# Bounds from the two-particle reduced Hamiltonian: 5 electrons in 5 orbitals of V(O)H₃⁻

V(O)H₃⁻, tetrahedral at the metal. Bond lengths in Å: V–O 1.64; V–H3 1.68. We keep 5 electrons in 5 localized ROHF/def2-SVP orbitals of the doublet, and freeze the other 30. Filled in the mean field: 1 = π(V–O), 2 = σ(V–H3). Half filled: 3 = d(V). Empty: 4 = d′(V), 5 = σ*(V–H3).

H = Σ h_pq E_pq + ½ Σ (pq|rs) (E_pq E_rs − δ_qr E_ps), where E_pq = a†_p↑ a_q↑ + a†_p↓ a_q↓. It is defined by these rounded integrals, in units of 10 millihartree, with h_pq = h_qp and (pq|rs) = (qp|rs) = (rs|pq). Any others are zero.
h11 = −168, h22 = −159, h33 = −169, h44 = −167, h55 = −146, h12 = −3, h13 = 6, h14 = 1, h15 = −3, h23 = −7, h24 = −3, h25 = −8, h34 = 1, h35 = 2, h45 = 2
(11|11) = 63, (11|22) = 23, (11|33) = 34, (11|44) = 34, (11|55) = 36, (22|22) = 54, (22|33) = 35, (22|44) = 35, (22|55) = 37, (33|33) = 75, (33|44) = 65, (33|55) = 54, (44|44) = 66, (44|55) = 52, (55|55) = 49
(13|13) = 1, (15|15) = 5, (23|23) = 1, (24|24) = 1, (25|25) = 7, (34|34) = 2, (35|35) = 2, (45|45) = 2
(11|13) = 2, (11|15) = −8, (11|23) = 1, (11|24) = 1, (11|25) = 4, (11|35) = −2, (11|45) = −2, (22|13) = −2, (22|15) = 3, (22|23) = −1, (22|24) = −1, (22|25) = −8, (22|35) = 1, (22|45) = 1, (33|12) = 2, (33|13) = −5, (33|15) = 7, (33|23) = 4, (33|24) = 2, (33|25) = 10, (33|35) = −1, (33|45) = 1, (44|12) = 2, (44|13) = −3, (44|15) = 6, (44|23) = 4, (44|24) = 2, (44|25) = 9, (55|12) = 2, (55|13) = −2, (55|15) = 4, (55|23) = 2, (55|24) = 1, (55|25) = 5
(12|15) = 1, (12|25) = 1, (13|15) = −2, (13|25) = −1, (15|25) = 1, (15|45) = 1, (23|25) = 2, (23|35) = 1, (24|25) = 1, (24|45) = 1

Proved bounds are rounded outwards, and the gaps between them come from the printed numbers. Means, estimates and other approximate numbers below are rounded one at a time, so a list of them can miss its exact total in the last digit, and one that shows as zero may just be small. The bounds and gains that are used to compare choices come from unrounded coefficients, so a proof with rounded ones can differ from them. Choices that are combined are tuned again together, so their gains do not simply add.

The aim is to bound the lowest energy E of 5 electrons from below, with a proof that diagonalizes only a two-particle matrix.

## A trial state

H is small enough to diagonalize numerically, so we use the ground state and its energy to choose a short trial state, allowing up to nine configurations and 36 determinants in all. For an upper bound, mix these configurations, where |↑2↓↑0⟩ means a†_1↑ a†_2↑ a†_2↓ a†_3↓ a†_4↑ acting on the vacuum, and so on:
φ1 = |22↑00⟩
φ2 = |20↑02⟩
φ3 = |220↑0⟩
φ4 = |02↑02⟩
φ5 = |2↑200⟩
φ6 = |2020↑⟩
φ7 = |↑2↑↓0⟩ + |↑2↓↑0⟩ − 2|↓2↑↑0⟩
φ8 = |2↑↓0↑⟩ − |2↓↑0↑⟩
φ9 = |↑↓↑02⟩ − |↓↑↑02⟩
The determinant |22↑00⟩ has the energy −2·168 − 2·159 − 169 + 63 + 54 + 4·23 + 2·34 + 2·35 − 1 − 1 = −478. By the Slater–Condon rules, the lower triangle of ⟨φi|H + 478|φj⟩ is
φ1: 0
φ2: 7, 100
φ3: 1, 0, 3
φ4: 5, 0, 0, 111
φ5: 2, 0, 0, 0, 32
φ6: −2, 1, 0, 0, 18, 103
φ7: −3, 0, 3, −3, 0, 0, 153
φ8: 1, −15, 0, 1, 4, 2, 0, 67
φ9: −2, 4, 0, 4, 0, 0, 0, 1, 140
Take ψ = 50 φ1 − 4 φ2 − 12 φ3 − 2 φ4 − 4 φ5 + 2 φ6 + φ7 − φ8 + φ9. Then ⟨ψ|H + 478|ψ⟩ = −3546 and ⟨ψ|ψ⟩ = 2694, so E ≤ −478 − 3546/2694 ≤ −479.31.

## Putting every pair in the lowest pair state

Each of N particles belongs to N − 1 pairs, so H is the sum over all pairs of M/(N − 1), where M = h(1) + h(2) + (N − 1) v(1, 2) is Coleman's reduced Hamiltonian for two particles, and v is the repulsion. If M's lowest eigenvalue is m, then M − m is a sum of projectors on pair states, each of which contributes the square of an operator that removes a pair. There are N(N − 1)/2 pairs, so E ≥ N m/2.

Write s12 for the singlet pair state of orbitals 1 and 2, t12 for their triplets, and so on. The diagonal of M is 2 h_pp + (N − 1)(pp|pp) for s_pp, and h_pp + h_qq + (N − 1)((pp|qq) ± (pq|pq)) for s_pq and t_pq. All eigenvalues below include the off-diagonal elements too, and were bounded in exact arithmetic.

With N = 5 electrons, the diagonal is
s11 −84, s12 −235, s13 −197, s14 −199, s15 −150, s22 −102, s23 −184, s24 −182, s25 −129, s33 −38, s34 −68, s35 −91, s44 −70, s45 −97, s55 −96
t12 −235, t13 −205, t14 −199, t15 −190, t23 −192, t24 −190, t25 −185, t34 −84, t35 −107, t45 −113
Its lowest singlet and triplet eigenvalues are at least −238.27 and −236.64, so E ≥ −2.5·238.27 = −595.675.

The same can be done with the 5 holes. The completely filled state has the energy 267. Holes repel each other as electrons do, and their one-particle matrix is minus the Fock matrix of that state, h′_pq = −h_pq − Σ_r (2 (pq|rr) − (pr|rq)):
h′11 = −143, h′22 = −146, h′33 = −276, h′44 = −266, h′55 = −245, h′12 = −8, h′13 = 11, h′15 = −24, h′23 = −10, h′24 = −6, h′25 = −32, h′34 = −1, h′35 = 1, h′45 = −1

With N = 5 holes, the diagonal is
s11 −34, s12 −197, s13 −279, s14 −273, s15 −224, s22 −76, s23 −278, s24 −268, s25 −215, s33 −252, s34 −274, s35 −297, s44 −268, s45 −295, s55 −294
t12 −197, t13 −287, t14 −273, t15 −264, t23 −286, t24 −276, t25 −271, t34 −290, t35 −313, t45 −311
Its lowest singlet and triplet eigenvalues are at least −306.96 and −315.06, so E ≥ 267 − 2.5·315.06 = −520.65.

Holes do better, so go on with holes. The bound is still about 41.3 below the upper bound.

## Limits on how the pairs can be distributed

From now on let s12 and t12 also stand for the mean numbers of hole pairs in those states, and n1 for the mean number of holes in orbital 1. Counting pairs gives 4 n1 = 2 s11 + Σ_q (s1q + t1q), over q ≠ 1. The bound lets all 10 pairs sit in one state, which fermions can't do. None of these quantities can be negative:
- 4 − Σ s, summed over all singlet states, which is half the excess of the total spin squared over its least value.
- 1 − n_p + s_pp, 2 − n_p − n_q + 2 s_pq and 6 − 3 n_p − 3 n_q + 2 t_pq, from squaring the operators that add a pair of holes (the D condition).
- n_p − 2 s_pp, n_p + s_pq − t_pq and 3 n_p − 3 s_pq − t_pq, from squaring the operators that flip a spin in p, or move a particle from p to q without or with a spin matrix (the G condition).
Subtracting any positive multiples of them from H only lowers it, and changes only the diagonal of M and a constant. Subtracting x s_pq or x t_pq lowers that element by 4x, and subtracting x n_p lowers each element by x for each of its particles in p.

Optimizing all 71 quantities together shows that they could raise the bound to about −494.79 (computed, not proved), and we look for a short proof that comes close to that. We add a few quantities at a time, and stop when the rest would close little of the gap to the upper bound.

## Round 1

The bound so far would be reached by about these numbers of pairs, after sharing out any under 0.1 among the rest:
t13 = 0.21, t23 = 0.19, t34 = 0.1, t35 = 9.12, t45 = 0.38
They imply n ≈ (0.05, 0.05, 2.41, 0.12, 2.38), against (0.01, 0.02, 1.05, 1.94, 1.98) in ψ. That puts more than two holes in orbitals 3 and 5. By itself a quantity can help only if it is negative for these numbers, and it can be used most heavily if it is nearly zero in ψ. Each table has a selection of the quantities not yet subtracted. Of those that are clearly negative, it has up to seven that are most negative compared with their effect on M, and any with Σ s. Of those that are clearly positive, it has the one that is smallest in ψ. The last column is what each quantity would add alone, with the best multiples (computed, not proved).

| quantity | for these numbers | in ψ | gain |
| --- | --- | --- | --- |
| 4 − Σ s | 4.00 | 0.00 | 0.0 |
| 1 − n3 + s33 | −1.41 | 0.01 | 3.7 |
| 1 − n5 + s55 | −1.38 | 0.01 | 5.3 |
| 6 − 3 n3 − 3 n4 + 2 t34 | −1.38 | 0.00 | 3.6 |
| 2 − n3 − n5 + 2 s35 | −2.78 | 0.01 | 3.5 |
| n3 + s35 − t35 | −6.72 | 0.01 | 7.3 |
| n5 + s35 − t35 | −6.75 | 0.94 | 5.1 |
| 3 n5 − 3 s35 − t35 | −2.00 | 2.83 | 0.9 |

Optimizing these together, and leaving out those that add little, leads us to subtract
2.4(6 − 3 n3 − 3 n4 + 2 t34) + 1.3(n3 + s35 − t35)

This leaves the constant 14.4 to pay, and the diagonal of M becomes
s11 −34, s12 −197, s13 −273.1, s14 −265.8, s15 −224, s22 −76, s23 −272.1, s24 −260.8, s25 −215, s33 −240.2, s34 −260.9, s35 −296.3, s44 −253.6, s45 −287.8, s55 −294
t12 −197, t13 −281.1, t14 −265.8, t15 −264, t23 −280.1, t24 −268.8, t25 −271, t34 −296.1, t35 −301.9, t45 −303.8
Its lowest singlet and triplet eigenvalues are at least −305.19 and −305.08, so E ≥ 267 − 2.5·305.19 − 14.4 = −510.375.

## Round 2

The bound so far would be reached by about these numbers of pairs, after sharing out any under 0.1 among the rest:
s23 = 0.33, s35 = 2.18, s55 = 1.48, t13 = 0.12, t34 = 0.35, t35 = 4, t45 = 1.54
They imply n ≈ (0.03, 0.08, 1.75, 0.47, 2.67).

| quantity | for these numbers | in ψ | gain |
| --- | --- | --- | --- |
| 1 − n3 + s33 | −0.75 | 0.01 | 0.2 |
| 1 − n4 + s44 | 0.53 | 0.00 | 0.0 |
| 6 − 3 n1 − 3 n5 + 2 t15 | −2.10 | 0.04 | 0.7 |
| 6 − 3 n2 − 3 n5 + 2 t25 | −2.26 | 0.01 | 1.8 |
| 3 n3 − 3 s35 − t35 | −5.31 | 0.03 | 1.4 |
| 3 n5 − 3 s35 − t35 | −2.53 | 2.83 | 0.1 |
| 2 − n4 − n5 + 2 s45 | −1.14 | 0.00 | 0.8 |
| n4 + s45 − t45 | −1.07 | 0.02 | 0.1 |

Optimizing these together with the ones subtracted earlier, and leaving out those that add little, leads us to subtract, in all,
8.1(1 − n3 + s33) + 3.3(1 − n4 + s44) + 3(6 − 3 n2 − 3 n5 + 2 t25) + 1.3(6 − 3 n3 − 3 n4 + 2 t34) + 1.7(n3 + s35 − t35) + 0.8(3 n3 − 3 s35 − t35) + 1.6(n4 + s45 − t45)

This leaves the constant 37.2 to pay, and the diagonal of M becomes
s11 −34, s12 −188, s13 −271.1, s14 −267.4, s15 −215, s22 −58, s23 −261.1, s24 −253.4, s25 −197, s33 −268.6, s34 −260.5, s35 −277.3, s44 −270, s45 −286.8, s55 −276
t12 −188, t13 −279.1, t14 −267.4, t15 −255, t23 −269.1, t24 −261.4, t25 −277, t34 −286.9, t35 −286.1, t45 −290
Its lowest singlet and triplet eigenvalues are at least −291.31 and −291.33, so E ≥ 267 − 2.5·291.33 − 37.2 = −498.525.

## Round 3

The bound so far would be reached by about these numbers of pairs, after sharing out any under 0.1 among the rest:
s13 = 0.13, s23 = 0.4, s33 = 0.77, s35 = 0.9, s45 = 0.89, s55 = 0.64, t13 = 0.3, t25 = 0.2, t34 = 1.15, t35 = 2.7, t45 = 1.92
They imply n ≈ (0.11, 0.15, 1.78, 0.99, 1.97).

| quantity | for these numbers | in ψ | gain |
| --- | --- | --- | --- |
| 4 − Σ s | 0.27 | 0.00 | 0.0 |
| 1 − n5 + s55 | −0.33 | 0.01 | 0.8 |
| 3 n1 − 3 s13 − t13 | −0.37 | 0.01 | 0.2 |
| 6 − 3 n1 − 3 n5 + 2 t15 | −0.24 | 0.04 | 0.0 |
| 3 n2 − 3 s23 − t23 | −0.75 | 0.05 | 0.6 |
| 2 − n3 − n4 + 2 s34 | −0.77 | 0.00 | 2.1 |
| n4 + s34 − t34 | −0.16 | 0.95 | 0.1 |
| 3 n4 − 3 s45 − t45 | −1.62 | 0.06 | 1.0 |

Optimizing these together with the ones subtracted earlier, and leaving out those that add little, leads us to subtract, in all,
1.9(4 − Σ s) + 12.6(1 − n3 + s33) + 2.5(6 − 3 n2 − 3 n5 + 2 t25) + 3.4(2 − n3 − n4 + 2 s34) + 2.1(n3 + s35 − t35) + 4.1(n4 + s45 − t45) + 1.5(3 n4 − 3 s45 − t45)

This leaves the constant 42 to pay, and the diagonal of M becomes
s11 −26.4, s12 −181.9, s13 −257.5, s14 −270.6, s15 −208.9, s22 −53.4, s23 −249, s24 −258.1, s25 −192.4, s33 −267, s34 −284.9, s35 −276.4, s44 −270.8, s45 −283.5, s55 −271.4
t12 −189.5, t13 −273.1, t14 −278.2, t15 −256.5, t23 −264.6, t24 −273.7, t25 −276, t34 −281.3, t35 −283.2, t45 −286.3
Its lowest singlet and triplet eigenvalues are at least −287.99 and −287.98, so E ≥ 267 − 2.5·287.99 − 42 = −494.975.

## Where the slack is

As we saw, all the quantities together give about −494.79. They only change the diagonal of M. The full D, Q and G conditions, whose squares also mix different orbitals, would give about −479.90 with the same limit on the spin (both computed, not proved).

The lower bound is at most 15.67 below the upper bound. Evaluating each nonnegative part in ψ shows where that slack lies.

| part | slack |
| --- | --- |
| 1.9(4 − Σ s) | 0.00 |
| 12.6(1 − n3 + s33) | 0.09 |
| 2.5(6 − 3 n2 − 3 n5 + 2 t25) | 0.03 |
| 3.4(2 − n3 − n4 + 2 s34) | 0.00 |
| 2.1(n3 + s35 − t35) | 0.02 |
| 4.1(n4 + s45 − t45) | 0.08 |
| 1.5(3 n4 − 3 s45 − t45) | 0.08 |
| the pairs above the lowest eigenvalue of M | 15.36 |
| rounding of the total and of the rows above | 0.01 |

## Result

So, rounding outwards, −494.98 ≤ E ≤ −479.31 is proved for this Hamiltonian. The window is 15.67 wide (about 157 millihartree). Diagonalizing in floating point gives E ≈ −479.71, which isn't part of the proof.